An organic radical with 4 nuclei, in a field

An electron spin 1/2 has H = 200 Sᶻ + Σ A S·I (model values, MHz) with 1 × ³¹P (I = 1/2, A = 50), 2 × ¹H (I = 1/2, A = −8) and 1 × ²H (I = 1, A = −10). Bound the lowest energy E at M = Sᶻ + Σ Iᶻ = −1, 0 and 1.

Bounds are rounded outwards (lower ones down, upper ones up), and the pieces' minima and the coefficients in Hψ/ψ are rounded down. Gains and percentages come from the printed bounds.

A star of bonds has no sign problem, so by Perron–Frobenius each group's total spin K is maximal in the lowest state, K = (1/2, 1, 1). Give each a piece A S·K + βSᶻ − μm, with m = Sᶻ + Kᶻ. These sum to H − μM if Σβ = 200 + 2μ, and then E ≥ μM + the sum of their minima. Their lower Breit–Rabi levels are −A/4 − μm − ½√(A²(K+½)² + 2Aβm + β²), or AK/2 ± β/2 − μm in the stretched states m = ±(K+½). With μ = 0, β = (200, 0, 0) gives E ≥ −115.578 − 4.000 − 5.000 = −124.578 at every M.

Barta's bound is E ≥ min Hψ/ψ for any ψ > 0, with the off-diagonal elements made negative. View a group as 2K qubits with n up, and take ψ = Π zⁿ. To the diagonal energy, flip-flops add −Σ|A|z(2K − n)/2 with the electron up, and −Σ|A|n/(2z) with it down.

M = −1. The basis state Sᶻ = −1/2, Kᶻ = (1/2, 0, −1) gives E ≤ −(200 + 50×1/2 + 10×1)/2 = −117.5. With μ = 3 the minima are:
  A = 50, β = 161, at m = 0: −12.5 − ½√(50² + 161²) ≥ −96.793
  A = −8, β = 27, at m = −3/2 (stretched): −4 − 13.5 + 4.5 ≥ −13.000
  A = −10, β = 18, at m = −3/2 (stretched): −5 − 9 + 4.5 ≥ −9.500
So E ≥ −96.793 − 13.000 − 9.500 − 3 = −122.293. With z = (6.6, 4.3, 2.6), Hψ/ψ is at least:
  electron up, Σn = 1: −128.9 + 190n₁ + 13.2n₂ + 8n₃, least at (0, 0, 1): −120.9
  electron down, Σn = 2: −96.5 − 28.788n₁ + 3.069n₂ + 3.076n₃, least at (1, 1, 0): −122.219
So E ≥ −122.219 by Barta. Diagonalizing 8 states certifies [−120.6347, −120.6346], with ⟨Kᶻ⟩ ≈ (0.48, −0.04, −0.96).

M = 0. The basis state Sᶻ = −1/2, Kᶻ = (1/2, 1, −1) gives E ≤ −(200 + 50×1/2 − 8×1 + 10×1)/2 = −113.5. With μ = 3.7 the minima are:
  A = 50, β = 146.4, at m = 0: −12.5 − ½√(50² + 146.4²) ≥ −89.852
  A = −8, β = 29, at m = −1/2: 2 + 1.85 − ½√(12² + 232 + 29²) ≥ −13.593
  A = −10, β = 32, at m = −1/2: 2.5 + 1.85 − ½√(15² + 320 + 32²) ≥ −15.456
So E ≥ −89.852 − 13.593 − 15.456 = −118.901. With z = (6.2, 6.2, 3), Hψ/ψ is at least:
  electron up, Σn = 2: −138.1 + 180n₁ + 20.8n₂ + 10n₃, least at (0, 0, 2): −118.1
  electron down, Σn = 3: −96.5 − 29.033n₁ + 3.354n₂ + 3.333n₃, least at (1, 0, 2): −118.867
So E ≥ −118.867 by Barta. Diagonalizing 10 states certifies [−116.7499, −116.7498], with ⟨Kᶻ⟩ ≈ (0.48, 0.94, −0.94).

M = 1. The basis state Sᶻ = −1/2, Kᶻ = (1/2, 1, 0) gives E ≤ −(200 + 50×1/2 − 8×1)/2 = −108.5. With μ = 4.6 the minima are:
  A = 50, β = 140.2, at m = 0: −12.5 − ½√(50² + 140.2²) ≥ −86.925
  A = −8, β = 35, at m = 1/2: 2 − 2.3 − ½√(12² − 280 + 35²) ≥ −16.800
  A = −10, β = 34, at m = −1/2: 2.5 + 2.3 − ½√(15² + 340 + 34²) ≥ −15.943
So E ≥ −86.925 − 16.800 − 15.943 + 4.6 = −115.068. With z = (6, 11, 9.2), Hψ/ψ is at least:
  electron up, Σn = 3: −233.5 + 175n₁ + 40n₂ + 41n₃, least at (0, 2, 1): −112.5
  electron down, Σn = 4: −96.5 − 29.167n₁ + 3.636n₂ + 4.456n₃, least at (1, 2, 1): −113.939
So E ≥ −113.939 by Barta. Diagonalizing 8 states certifies [−112.1217, −112.1216], with ⟨Kᶻ⟩ ≈ (0.48, 0.96, 0.04).

Each bound's distance from the upper end of E's enclosure, relative to that end's gain below the basis state. The last two bounds optimize a log ψ that is quadratic in the n's:
M | gain | pieces | Barta | quadratic, lower | quadratic, upper
−1 | 3.1346 | 53% | 51% | −120.6347 (<0.01%) | −120.6346 (<0.01%)
0 | 3.2498 | 66% | 65% | −116.7514 (0.049%) | −116.7496 (<0.01%)
1 | 3.6216 | 81% | 50% | −112.1217 (<0.01%) | −112.1216 (<0.01%)